Choosing moments to bound the energy of a seven-site cluster with 11 bonds in the attractive Hubbard model

The seven sites have one orbital each, and the 11 bonds are 1–2–…–7, 1–5, 1–7, 2–5, 3–7 and 4–7. The Hamiltonian is H = −t Σ hᵢⱼ + U Σ nᵢ↑nᵢ↓, where hᵢⱼ = Σσ (c†ᵢσ cⱼσ + h.c.) hops along a bond. Here t = −1 and U = −2, so energies are in units of |t|.

E₀ is the lowest energy of this finite lattice model with six electrons. Which of 11 families of constraints raise a lower bound on it most cheaply?

Bounds are rounded outwards (lower ones down, upper ones up). Unless stated otherwise, gaps and percentages come from the printed numbers.

The one-electron levels are −2.455, −2, −0.401, 0, 0.629, 1 and 3.227, so six free electrons close a shell below a gap of 0.401, at a total of −9.71. With the interaction, the best determinant found gives E₀ ≤ −12.3607, and a Lanczos vector of spin 0 over 1225 determinants gives E₀ ≤ −12.8500. Their difference, 0.4893, serves as the correlation energy.

A ground state makes the matrix ⟨A†B⟩ positive semidefinite for A, B in any list of operators, and has ⟨A†(Σnᵢ − 6)⟩ = 0, so the least ⟨H⟩ under these conditions is a lower bound. The first list has 1, cᵢσ, nᵢ, nᵢ↑nᵢ↓, cᵢ↑cᵢ↓, the spins Sᵢ and their adjoints. Averaging over spin rotations and the symmetry (1↔4, 2↔3, 5↔7) leaves 89 unknown moments, and the bound is −15.7128, which up to rounding is the free value plus U for three pairs. No state has the optimal moments found. They make site 2 empty, single and double with probabilities p₀ = 0.513, p₁ = 0.000 and p₂ = 0.487, for which Cauchy–Schwarz limits √(⟨h₁₂⟩² + ⟨h₂₃⟩² + ⟨h₂₅⟩²) to √(8p₁)(√p₀ + √p₂) = 0.00, yet they have √(1.306² + 0.719² + 0.896²) = 1.74.

At site 1 the equations of motion are
  [c₁↑, H] = c₂↑ + c₅↑ + c₇↑ − 2n₁↓c₁↑,
  [n₁↓c₁↑, H] = −2n₁↓c₁↑ + (n₁↓c₂↑ − S⁻₁c₂↓ + c†₂↓c₁↑c₁↓) + (n₁↓c₅↑ − S⁻₁c₅↓ + c†₅↓c₁↑c₁↓) + (n₁↓c₇↑ − S⁻₁c₇↓ + c†₇↓c₁↑c₁↓).
They suggest some of these 11 candidates, each taken together with adjoints, spin-rotated images and i ↔ j:
- Hubbard operators: nᵢ↓cᵢ↑ on the 7 sites
- bond hops: c†ᵢσ cⱼσ′ on the 11 bonds
- bond pairs: cᵢσ cⱼσ′ on the 11 bonds
- charge-dressed electrons: nᵢcⱼ↑ on the 11 bonds
- pair-dressed holes: c†ⱼ↓cᵢ↑cᵢ↓ on the 11 bonds
- spin-3/2 operators: S⁺ᵢcⱼ↓ on the 11 bonds
- exchange operators: Sᵢ·Sⱼ on the 11 bonds
- distant spin dressings: Sᶻᵢcₖ↑ + S⁻ᵢcₖ↓ on the 10 pairs i, k two bonds apart
- distant pair dressings: c†ₖ↓cᵢ↑cᵢ↓ on the 10 pairs i, k two bonds apart
- two-site density matrices: ρ ⪰ 0 on the 11 bonds
- three-site density matrices: ρ ⪰ 0 on the 21 connected triples

Each round tries every candidate left. The table gives the share of the remaining gap that it closes, and in brackets the moments that it adds. Of those that close at least 2% and a third of the round's largest share, the best per added moment is kept. A row ends when its family is kept. We stop after six rounds. Figures for sets whose bounds aren't printed use unrounded values.

candidate | round 1 | round 2 | round 3 | round 4 | round 5 | round 6
Hubbard operators | 83% (33)
bond hops | 63% (190) | 0% (179) | 5% (144) | 0.1% (131) | 8% (100) | 10% (75)
bond pairs | 0% (99) | 0% (88) | 0% (75) | 2% (53) | 0% (47) | <0.1% (47)
charge-dressed electrons | 0% (167) | 34% (199)
pair-dressed holes | 0% (157) | 18% (201) | 49% (323)
spin-3/2 operators | 0% (159) | 0% (147) | 0% (134) | 0% (134) | 0% (134) | 0% (86)
exchange operators | 0% (83) | 0% (83) | 0% (83) | 0% (83) | 0% (83) | 0% (77)
distant spin dressings | 18% (151) | 23% (176) | 26% (315) | 27% (414) | 32% (453)
distant pair dressings | 0% (136) | 14% (176) | 25% (315) | 35% (339)
two-site density matrices | 28% (17) | 0% (0) | 0% (0) | 0% (0) | 0% (0) | 0.2% (0)
three-site density matrices | 68% (755) | 26% (722) | 14% (603) | 10% (476) | 6% (457) | 13% (390)

round | added | moments | largest block | seconds for the kept set | E₀ ≥ | gap/correlation energy
1 | Hubbard operators | 122 | 8 | 0.04 | −13.3242 | 97%
2 | charge-dressed electrons | 321 | 19 | 0.2 | −13.1639 | 64%
3 | pair-dressed holes | 644 | 30 | 0.3 | −13.0105 | 33%
4 | distant pair dressings | 983 | 40 | 1.1 | −12.9551 | 21%
5 | distant spin dressings | 1436 | 50 | 2.7 | −12.9211 | 15%
6 | bond hops | 1511 | 50 | 3.1 | −12.9140 | 13%

The charge-dressed electrons work together with the Hubbard operators: they raise the bound by under 0.001 in round 1, but by 0.1603 in round 2. Once the Hubbard operators are in, the gain from three-site density matrices falls from 1.945 to 0.125. Leaving one family out of the final set multiplies its gap by 3.5 (Hubbard operators), 2.5 (charge-dressed electrons), 2.1 (pair-dressed holes), 1.68 (distant pair dressings), 1.51 (distant spin dressings) and 1.11 (bond hops).

Here are some uncertified moments of the optima found, beside the symmetry-averaged trial state's.

moment | round 1 | round 2 | round 6 | trial state
⟨n₁⟩ | 0.887 | 0.894 | 0.887 | 0.884
⟨n₂⟩ | 0.921 | 0.930 | 0.977 | 0.995
⟨n₅⟩ | 0.838 | 0.804 | 0.740 | 0.714
⟨n₆⟩ | 0.709 | 0.744 | 0.792 | 0.815
⟨n₁↑n₁↓⟩ | 0.332 | 0.322 | 0.297 | 0.287
⟨n₂↑n₂↓⟩ | 0.318 | 0.312 | 0.318 | 0.319
⟨n₅↑n₅↓⟩ | 0.276 | 0.250 | 0.200 | 0.181
⟨n₆↑n₆↓⟩ | 0.248 | 0.254 | 0.257 | 0.257
⟨h₁₂⟩ | −1.033 | −1.050 | −1.124 | −1.158
⟨h₁₅⟩ | −0.607 | −0.542 | −0.450 | −0.405
⟨h₁₇⟩ | −0.735 | −0.773 | −0.801 | −0.823
⟨h₂₃⟩ | −0.850 | −0.854 | −0.761 | −0.741
⟨h₂₅⟩ | −0.836 | −0.822 | −0.853 | −0.858

The mean occupations per one-electron orbital, each rounded on its own, are:

level | round 1 | round 2 | round 6 | trial state
−2.455 | 1.975 | 1.968 | 1.954 | 1.954
−2.000 | 1.963 | 1.956 | 1.951 | 1.954
−0.401 | 1.294 | 1.400 | 1.589 | 1.672
0.000 | 0.562 | 0.469 | 0.308 | 0.233
0.629 | 0.127 | 0.098 | 0.114 | 0.106
1.000 | 0.074 | 0.102 | 0.065 | 0.062
3.227 | 0.005 | 0.006 | 0.019 | 0.019

With the multipliers checked in interval arithmetic, the families kept give −12.9140 ≤ E₀ ≤ −12.8500. For other values of U, here is the bracket with the first list and Hubbard operators, and the share of it that one more family closes.

U | −8 | 1 | 2 | 4 | 8 | 16
E₀ ≤ | −27.003 | −8.527 | −7.558 | −6.148 | −4.681 | −3.696
E₀ ≥ | −27.985 | −8.740 | −8.104 | −7.230 | −6.283 | −5.540
bond hops | 0% | 1% | 0.2% | 0.4% | 2% | 4%
bond pairs | 0% | 0% | 0% | 0% | 0% | 0%
charge-dressed electrons | 39% | 25% | 16% | 12% | 12% | 18%
pair-dressed holes | 20% | 15% | 8% | 6% | 5% | 3%
spin-3/2 operators | 0% | 0% | 0% | 0% | 0% | 0%
exchange operators | 0% | 0% | 0% | 0% | 0% | 0%
distant spin dressings | 6% | 46% | 37% | 30% | 25% | 24%
distant pair dressings | 6% | 14% | 9% | 5% | 3% | 1%
two-site density matrices | 0% | 2% | 5% | 10% | 17% | 31%
three-site density matrices | 36% | 30% | 33% | 36% | 40% | 49%